Temple's bound by hand for the lowest S level of charges −2, −1, +6 with masses 1, 2, ∞

Particles 1, 2 and 3 have charges −2, −1, +6 and masses 1, 2, ∞, and move in continuous space. With ħ = 1,
H = p₁²/2 + p₂²/4 − 12/r₁ − 6/r₂ + 2/r₁₂,
where r₁ and r₂ are measured from particle 3.
The S sector has L = 0 and even parity. Its continuum starts at E∞ = −72, the 1s energy of the pair (1, 3). Enclose its lowest level E₁ with a single exponential, relative to the binding energy B = E∞ − E₁.

Bounds are rounded outwards (lower ones down, upper ones up). Gaps and the final percentages come from the printed numbers.

The next level. Removing the positive term 2/r₁₂ lowers the first levels to −108 (1s1s), −81 (1s2s) and −76 (1s3s). On 1s1s and 1s2s, r₁₂ has the matrix D ≈ [0.1823, −0.03754; −0.03754, 0.5180], and by Cauchy–Schwarz 1/r₁₂ is at least the operator that is D⁻¹ on them and 0 elsewhere (Bazley's projection). Adding 2D⁻¹ to their energies gives [−96.863, 0.807; 0.807, −77.081], with eigenvalues −96.90 and −77.05. 1s3s and the higher states stay put, so, rounding down, E₂ ≥ −77.1. With no level in between, (H − E₁)(H + 77.1) ≥ 0, which is Temple's E₁ ≥ ⟨H⟩ − σ²/(−77.1 − ⟨H⟩) for a state with ⟨H⟩ < −77.1 and variance σ².

An uncorrelated function. Take φ = exp(−11.5r₁ − 11.5r₂), with θᵢ the angle at particle i:
Hφ/φ = −99.1875 − 0.5/r₁ − 0.25/r₂ + 2/r₁₂.
Here ⟨1/r₁⟩ = 11.5, ⟨1/r₂⟩ = 11.5 and ⟨1/r₁₂⟩ = 7.1875, so ⟨H⟩ ≈ −99.18750 − 5.75000 − 2.87500 + 14.37500 = −93.4375, which rounds up to −93.437. Also ⟨1/r₁₂²⟩ = 529/6, ⟨1/r₁²⟩ = 264.5, ⟨1/(r₁r₁₂)⟩ = 99.1875, ⟨1/r₂²⟩ = 264.5 and ⟨1/(r₂r₁₂)⟩ = 99.1875. The covariances of 1/r₁, 1/r₂ and 1/r₁₂ are
[132.25, 0, 16.531; 0, 132.25, 16.531; 16.531, 16.531, 36.507].
Weighted by the coefficients in Hφ/φ, the diagonal gives 33.063 + 8.266 + 146.028 and the cross terms −49.593, so σ² ≈ 137.76. Subtracting 137.76/16.337 gives −101.87 ≤ E₁ ≤ −93.437.

A correlated function. Take φ = exp(−12r₁ − 12r₂ + 0.9r₁₂):
Hφ/φ = −108.6075 + 0.65/r₁₂ + 10.8 cos θ₁ + 5.4 cos θ₂.
Here ⟨1/r₁₂⟩ ≈ 6.8451, ⟨cos θ₁⟩ = 7880/12209 and ⟨cos θ₂⟩ = 7880/12209, so ⟨H⟩ ≈ −108.60750 + 4.44932 + 6.97060 + 3.48530 = −93.70228, which rounds up to −93.702. The covariances of 1/r₁₂, cos θ₁ and cos θ₂ are
[32.176, −0.61163, −0.61163; −0.61163, 0.18487, −0.050969; −0.61163, −0.050969, 0.18487].
Weighted by the coefficients in Hφ/φ, the diagonal gives 13.594 + 21.563 + 5.391 and the cross terms −18.826, so σ² ≈ 21.72. Subtracting 21.72/16.602 gives −95.011 ≤ E₁ ≤ −93.702.

For scale, a separate calculation with 91 Hylleraas terms gives −93.92472 ≤ E₁ ≤ −93.92451, whose upper end gives B ≈ 21.9. These are several choices of exp(−αr₁ − βr₂ + γr₁₂), some tuned on a coarse grid:
choice | α, β, γ | E₁ ≤ | σ² | E₁ ≥ | gap/B
tuned for ⟨H⟩ at γ = 0 | 11.5, 10.5, 0 | −93.596 | 152.2 | −102.83 | 0.42
tuned for Temple at γ = 0 | 11.5, 11.5, 0 | −93.437 | 137.76 | −101.87 | 0.39
tuned for ⟨H⟩ | 12, 11, 0.75 | −93.8288 | 34.2 | −95.874 | 0.093
tuned for Temple | 12, 12, 0.9 | −93.702 | 21.72 | −95.011 | 0.060
exact cusps | 12, 12, 4/3 | −93.5982 | 45.153 | −96.336 | 0.13

One more term, ψ = (1 + t f) exp(−12r₁ − 12r₂ + 0.9r₁₂), with t chosen for the lower bound:
f | t | E₁ ≤ | σ² | E₁ ≥ | gap/B
r₁₂² | −0.49 | −93.654 | 19.85 | −94.854 | 0.055
r₁r₂ cos θ₃ | 1.9 | −93.7418 | 14.633 | −94.622 | 0.040
r₂ | 0.18 | −93.7535 | 20.05 | −94.958 | 0.055
r₂² | 2.8 | −93.845 | 17.233 | −94.875 | 0.047
The table leaves out f = r₁₂, (r₁ − r₂)², r₁r₂, r₁ and (r₁₂ − r₂), each of which removes under 3% of the lower bound's error. For f = r₁r₂ cos θ₃, in Lehmann's form, E₁ ≥ −77.1 + ‖(H + 77.1)ψ‖²/⟨ψ|H + 77.1|ψ⟩ ≈ −77.1 − (297.36 − 6.5288t + 1.5290t²)/(16.602 + 0.014899t − 0.014458t²), which at t = 1.9 is at least −94.622.

Measured from −93.92451, that function's upper bound is 0.83% of B higher and its lower bound 3.2% lower, against 64% without repulsion. Bazley's small matrix itself gives E₁ ≥ −96.9, which is 14% lower.